Exactly solvable pieces for the mixed-spin (1, 1/2) Heisenberg model on the stacked Union Jack lattice, J = (2/3, −2/3, 1, 3/4)

Spins 1 (A sites) and 1/2 (B sites) sit on the infinite stacked Union Jack lattice (identical layers directly above each other). Its 3D cell has two sites (A, B), and A(1,0,0) is A shifted by (1,0,0) cells. Each cell's eight bonds form four symmetry classes:
class 1, J₁ = 2/3: A–A(1,0,0), A–A(0,1,0) (in a layer, making sheets)
class 2, J₂ = −2/3: A–B, A–B(1,0,0), A–B(0,−1,0), A–B(1,−1,0) (in a layer, making sheets)
class 3, J₃ = 1: A–A(0,0,1) (between layers, making chains)
class 4, J₄ = 3/4: B–B(0,0,1) (between layers, making chains)
H = Σ J Sᵢ·Sⱼ counts each bond once, with ħ = 1. Bound the ground-state energy per site, e.

Decimal bounds are rounded outwards (lower ones down, upper ones up). Gaps and percentages come from the printed numbers.

Let cₖ be the mean of ⟨S·S⟩ over class k. The classes have 1, 2, 1/2 and 1/2 bonds per site, so e = (2/3)c₁ − (4/3)c₂ + (1/2)c₃ + (3/8)c₄. An operator inequality on a small piece, averaged over its symmetry copies, constrains c₁, c₂, c₃ and c₄ in any state. Minimizing e under such constraints gives a lower bound. A piece's sites are numbered as listed, and a sum of spins shares its letter with its quantum number.

Single bonds allow −2 ≤ c₁, c₃ ≤ 1 for spins 1 and 1, −1 ≤ c₂ ≤ 1/2 for spins 1/2 and 1 and −3/4 ≤ c₄ ≤ 1/4 for spins 1/2 and 1/2, so e ≥ −105/32, with the optimum c = (−2, 1/2, −2, −3/4).

Stars.
(a) On the two-arm star {B, B(0,0,1), B(0,0,−1)}, K = S₂+S₃ and T = S₁+K give S₁·K = (1/2)T(T+1) − (1/2)K(K+1) − 3/8, with minimum −1 at (K, T) = (1, 1/2) (next 0 at (0, 1/2), then 1/2 at (1, 3/2)). Its two bonds of class 4 give 2c₄ ≥ −1, which the last optimum's −3/2 violates.
(b) On the four-arm star {A, A(1,0,0), A(−1,0,0), A(0,0,1), A(0,0,−1)}, K = S₂+S₃+S₄+S₅ and T = S₁+K give S₁·K = (1/2)T(T+1) − (1/2)K(K+1) − 1, with minimum −5 at (K, T) = (4, 3) (next −4 at (3, 2), then −3 at (2, 1)). Its bonds 1–2, 1–3 (class 1) and 1–4, 1–5 (class 3) give 2c₁ + 2c₃ ≥ −5, which the last optimum's −8 violates.
(c) On the six-arm star {A, A(1,0,0), A(−1,0,0), A(0,1,0), A(0,−1,0), A(0,0,1), A(0,0,−1)}, K = S₂+…+S₇ and T = S₁+K give S₁·K = (1/2)T(T+1) − (1/2)K(K+1) − 1, with minimum −7 at (K, T) = (6, 5) (next −6 at (5, 4), then −5 at (4, 3)). Its bonds 1–2, 1–3, 1–4, 1–5 (class 1) and 1–6, 1–7 (class 3) give 4c₁ + 2c₃ ≥ −7, which the last optimum's −12 violates.
By c₂ ≤ 1/2, (a), (b) and (c), e = (4/3)(−c₂) + (3/16)(2c₄) + (1/6)(2c₁ + 2c₃) + (1/12)(4c₁ + 2c₃) ≥ −2/3 − 3/16 − 5/6 − 7/12 = −109/48, now at c = (−1, 1/2, −3/2, −1/2).

Simplices gain nothing, as c = (−1, 1/2, −3/2, −1/2) still satisfies the one inequality kept for these pieces: c₁ + 2c₂ ≥ −2, from equal weights on the triangle {B, A, A(0,1,0)}.

Complete multipartite pieces gain nothing, as c = (−1, 1/2, −3/2, −1/2) still satisfies all 6 inequalities kept for these pieces, which aren't listed here.

Pieces with weighted inner bonds.
(d) On the square pyramid {B, A, A(−1,1,0), A(−1,0,0), A(0,1,0)}, K = S₂+S₃, L = S₄+S₅, M = K+L and T = S₁+M give −4S₁·M + K·L = −2T(T+1) + (5/2)M(M+1) − (1/2)L(L+1) − (1/2)K(K+1) + 3/2, with minimum −7 at (K, L, M, T) = (2, 2, 1, 3/2) and (2, 2, 2, 5/2) (next −6 at (2, 2, 0, 1/2) and (2, 2, 3, 7/2)). Its bonds 2–4, 2–5, 3–4, 3–5 (class 1) and 1–2, 1–3, 1–4, 1–5 (class 2), counted with their weights, give 4c₁ − 16c₂ ≥ −7, which the last optimum's −12 violates.
The new optimum also rests on a piece of an earlier kind.
(e) On the two-arm star {A, A(0,0,1), A(0,0,−1)}, K = S₂+S₃ and T = S₁+K give S₁·K = (1/2)T(T+1) − (1/2)K(K+1) − 1, with minimum −3 at (K, T) = (2, 1) (next −2 at (1, 0), then −1 at (1, 1) and (2, 2)). Its two bonds of class 3 give 2c₃ ≥ −3, which the last optimum's −3 just meets.
By (e), (a), (b) and (d), e = (1/12)(2c₃) + (3/16)(2c₄) + (1/6)(2c₁ + 2c₃) + (1/12)(4c₁ − 16c₂) ≥ −1/4 − 3/16 − 5/6 − 7/12 = −89/48, now at c = (−1, 3/16, −3/2, −1/2).

Trial states give upper bounds.
Put the whole cell up, reversing with each step along the first, second or third axis. Then 2 of 2, 2 of 4, 1 of 1 and 1 of 1 bonds are antiparallel, so c = (−1, 0, −1, −1/4) and e ≤ −121/96 < −1.2604.
On each antiparallel bond of class 1, 3 or 4, with i up and j down, now apply exp(−2iθ SˣᵢSʸⱼ), and write s = sin θ, u = cos θ. These gates commute, and a partner of spin S shortens a site's mean spin by u^(2S). Summing 2S over a site's partners gives m = 12 (A) and 2 (B). With g = uᵐ⁻¹, a gated bond's ⟨S·S⟩ is multiplied by gᵢgⱼ + s(gᵢ + gⱼ), and any other's by u^(2S) for each partner that its ends don't share:
  c₁ = −u²² − 2su¹¹
  c₂ = 0
  c₃ = −u²² − 2su¹¹
  c₄ = −(1/4)u² − (1/2)su
At s = 0.09, c ≈ (−1.08655, 0, −1.08655, −0.29279) and e ≤ −1.3774.

Each row keeps the pieces above it, except in the last column. Gaps run from the exact fractions above to the −1.3774 of the gated state, relative to its magnitude.
pieces added | inequalities kept for these pieces (the strongest for each left side) | e ≥ | gap | e ≥ from these and single bonds
single bonds | 8 | −3.2813 | 138% | −3.2813
stars | 26 | −2.2709 | 65% | −2.2709
simplices | 1 | −2.2709 | 65% | −3.2813
complete multipartite pieces | 6 | −2.2709 | 65% | −2.6980
pieces with weighted inner bonds | 65 | −1.8542 | 35% | −2.0730
The last column also rests on:
  4c₁ ≥ −6, from equal weights on the square {A, A(1,1,0), A(1,0,0), A(0,1,0)} (opposite corners first)
  2c₁ + 2c₃ ≥ −6, from equal weights on the square {A, A(1,0,1), A(1,0,0), A(0,0,1)} (opposite corners first)
  3c₁ + 5c₂ + 6c₃ ≥ −25/2, from weights 3 (1–2, 1–3, 1–4, 1–5) and 2 (4–5) on the 5-site piece {A, A(0,0,1), A(0,0,−1), B, A(−1,0,0)}
  4c₁ − 24c₂ ≥ −9, from weights 1 (2–4, 2–5, 3–4, 3–5) and −6 (1–2, 1–3, 1–4, 1–5) on the square pyramid {B, A, A(−1,1,0), A(−1,0,0), A(0,1,0)}
  for complete multipartite pieces, e = (4/3)(−c₂) + (3/8)c₄ + (1/24)(4c₁) + (1/4)(2c₁ + 2c₃) ≥ −2/3 − 9/32 − 1/4 − 3/2 = −259/96
  for pieces with weighted inner bonds, e = (3/8)c₄ + (1/12)(3c₁ + 5c₂ + 6c₃) + (3/32)(4c₁ − 16c₂) + (1/96)(4c₁ − 24c₂) ≥ −9/32 − 25/24 − 21/32 − 3/32 = −199/96
Of the inequalities kept in all rows together, 88 aren't printed above, as no bound in the table needs them.

So −1.8542 ≤ e ≤ −1.3774. The gated state leaves slack 0.8269 in (e), 0.4144 in (a), 0.6538 in (b) and 2.6538 in (d). Multiplied by 1/12, 3/16, 1/6 and 1/12, that is 14%, 16%, 23% and 46% of the gap of 0.4768 (99% in all, owing to rounding). With e ≤ −1.3774, single bonds and the lettered inequalities force −1.716 ≤ c₁ ≤ 0.341; c₂ ≥ −0.171; −1.500 ≤ c₃ ≤ −0.069; c₄ ≥ −0.500.